Order of two Bloch levels at k = (0, 0, 3/2) in a rhombohedral lattice with space group R3̄m

A particle in the infinite continuum has H = −∇² + V, with

V = −0.5 C₁ + 0.2 C₂
C₁ = cos 3z
C₂ = cos(x + z) + cos(y − z) + cos(x − y − z)

The coordinates are the phases bᵢ·r of the conventional cell's reciprocal basis, so ∇² = ∂x² + ∂x∂y + ∂y² + 0.1∂z², with energies in units of ħ²b₁²/2m. Reciprocal vectors G = (h, j, l) have integer entries with j + l − h divisible by 3, and |G|² = h² + hj + j² + 0.1l².

At Bloch vector k = (0, 0, 3/2), sector A is even under (x, y, z) → (−x + y, y, z), and odd under (−x, −x + y, −z). Sector B is even under (−x + y, y, z) and (−x, −x + y, −z). Bound their lowest levels, E_A and E_B, and Δ = E_B − E_A.

Bounds are rounded outwards (lower ones down, upper ones up). Percentages, and bounds on Δ for this V, come from the printed numbers.

Term by term V ≥ −(0.5×1 + 0.2×3) = −1.1, and subdividing the cell proves V ≥ v = −0.829.

Sector A has symmetrized waves of kinetic energy 0.225, 1.025, 1.625, …, of which seven are needed.

function | kinetic energy t | mean square
f₁ = sin(3z/2) | 0.225 | 1/2
f₂ = sin(x − z/2) − sin(y + z/2) − sin(x − y + z/2) | 1.025 | 3/2
f₃ = sin(x + 5z/2) − sin(y − 5z/2) − sin(x − y − 5z/2) | 1.625 | 3/2
f₄ = sin(9z/2) | 2.025 | 1/2
f₅ = sin(x − 7z/2) − sin(y + 7z/2) − sin(x − y + 7z/2) | 2.225 | 3/2
f₆ = [cos(2x − y) + cos(x − 2y) + cos(x + y)] sin(3z/2) | 3.225 | 3/4
f₇ = sin(2x + z/2) − sin(2y − z/2) − sin(2x − 2y − z/2) | 4.025 | 3/2

C₁f₁ = −(1/2) f₁ + (1/2) f₄
C₂f₁ = −(1/2) f₂ + (1/2) f₃
Vf₁ = 0.25 f₁ − 0.1 f₂ + 0.1 f₃ − 0.25 f₄
C₁f₂ = (1/2) f₃ + (1/2) f₅
C₂f₂ = −(3/2) f₁ − f₂ − f₆ + (1/2) f₇
Vf₂ = −0.3 f₁ − 0.2 f₂ − 0.25 f₃ − 0.25 f₅ − 0.2 f₆ + 0.1 f₇

So f₁ has energy θ = 0.225 + 0.25 = 0.475, and squared couplings (after normalization) w₂ = 0.1²×3 = 0.03, w₃ = 0.1²×3 = 0.03 and w₄ = 0.25² = 0.0625. Orthogonal to f₁ and f₂, H ≥ t + v ≥ 1.625 − 0.829 = 0.796. So E = 0.318 is a lower bound if the Schur complement of H − E on f₁ and f₂ is nonnegative. Each other function lowers that by at most the product of its couplings over t + v − E, which leaves 1/2 × [[a, b], [b, c]], with
a = 0.157 − 0.03/0.478 − 0.0625/0.878 ≥ 0.023
c = 1.521 − 0.1875/0.478 − 0.1875/1.078 − 0.06/2.078 − 0.03/2.878 ≥ 0.9155
|b| = |−0.3 + 0.075/0.478| ≤ 0.1431
As a > 0 and ac ≥ b², E_A ≥ 0.318. From above, f₁ + u f₂ has energy (0.475 − 0.6 u + 2.475 u²)/(1 + 3 u²), and u = 0.24 gives E_A ≤ 0.404.

Sector B starts at t = 0.225, 1.025, 1.625, …, of which seven are needed.

function | t | mean square
g₁ = cos(3z/2) | 0.225 | 1/2
g₂ = cos(x − z/2) + cos(y + z/2) + cos(x − y + z/2) | 1.025 | 3/2
g₃ = cos(x + 5z/2) + cos(y − 5z/2) + cos(x − y − 5z/2) | 1.625 | 3/2
g₄ = cos(9z/2) | 2.025 | 1/2
g₅ = cos(x − 7z/2) + cos(y + 7z/2) + cos(x − y + 7z/2) | 2.225 | 3/2
g₆ = [cos(2x − y) + cos(x − 2y) + cos(x + y)] cos(3z/2) | 3.225 | 3/4
g₇ = cos(2x + z/2) + cos(2y − z/2) + cos(2x − 2y − z/2) | 4.025 | 3/2

C₁g₁ = (1/2) g₁ + (1/2) g₄
C₂g₁ = (1/2) g₂ + (1/2) g₃
Vg₁ = −0.25 g₁ + 0.1 g₂ + 0.1 g₃ − 0.25 g₄
C₁g₂ = (1/2) g₃ + (1/2) g₅
C₂g₂ = (3/2) g₁ + g₂ + g₆ + (1/2) g₇
Vg₂ = 0.3 g₁ + 0.2 g₂ − 0.25 g₃ − 0.25 g₅ + 0.2 g₆ + 0.1 g₇

Here θ = 0.225 − 0.25 = −0.025, and w₂ = 0.1²×3 = 0.03, w₃ = 0.1²×3 = 0.03 and w₄ = 0.25² = 0.0625. Keeping g₁ and g₂, with E = −0.143 below 1.625 − 0.829:
a = 0.118 − 0.03/0.939 − 0.0625/1.339 ≥ 0.0393
c = 4.104 − 0.1875/0.939 − 0.1875/1.539 − 0.06/2.539 − 0.03/3.339 ≥ 3.7498
|b| = |0.3 + 0.075/0.939| ≤ 0.3799
As a > 0 and ac ≥ b², E_B ≥ −0.143. From above, g₁ + u g₂ has energy (−0.025 + 0.6 u + 3.675 u²)/(1 + 3 u²), and u = −0.079 gives E_B ≤ −0.048.

So far −0.547 ≤ Δ ≤ −0.366, which already puts B lower. Now let P project on a sector's n functions of least kinetic energy, listed above or not. Ritz's upper bound ignores the rest. Schur's lower bound keeps the couplings to them, but lowers V to −0.829 among them. Aronszajn's lowers W = V + 0.829 ≥ 0 to WP(PWP)⁻¹PW, and also bounds the second level, which Temple's inequality needs.

sector | n | Ritz (upper) | Schur | Aronszajn | Temple | (upper − best lower)/splitting | time
A | 1 | 0.48 | 0.09 | 0.12 | no bound | 78% | 4 ms
A | 3 | 0.400 | 0.329 | 0.334 | 0.171 | 14% | 4 ms
A | 8 | 0.35959 | 0.35918 | 0.35919 | 0.35491 | 0.086% | 5 ms
A | 19 | 0.35924298 | 0.35924226 | 0.35924228 | 0.35922608 | 0.00015% | 5 ms
B | 1 | −0.02 | −0.19 | −0.16 | −0.42 | 30% | 4 ms
B | 3 | −0.073 | −0.121 | −0.117 | −0.131 | 9.5% | 4 ms
B | 8 | −0.10382 | −0.10406 | −0.10405 | −0.10473 | 0.050% | 4 ms
B | 19 | −0.10402044 | −0.10402066 | −0.10402066 | −0.10402215 | 4.7×10⁻⁵% | 5 ms

Hence −0.46326364 ≤ Δ ≤ −0.46326272, and B is lower. Among all the levels at this k (uncertified), E_A is band 2 and E_B is band 1.

First-order perturbation theory gives Δ = −0.5. Second order gives 0.475 − 0.03/0.8 − 0.03/1.4 − 0.0625/1.8 ≈ 0.3813 for A, which is provably too high, by about 4.8% of |Δ|. For B it gives −0.025 − 0.03/0.8 − 0.03/1.4 − 0.0625/1.8 ≈ −0.1187, which is provably too low, by about 3.2% of |Δ|.

With λV in place of V, second order predicts Δ ≈ −0.5 λ.

λ | predicted | certified Δ
−1 | 0.500 | [0.463, 0.464]
0.25 | −0.125 | [−0.125, −0.124]
0.5 | −0.250 | [−0.246, −0.245]
1 | −0.500 | [−0.464, −0.463]
2 | −1.00 | [−0.638, −0.637]
4 | −2.00 | [−0.562, −0.561]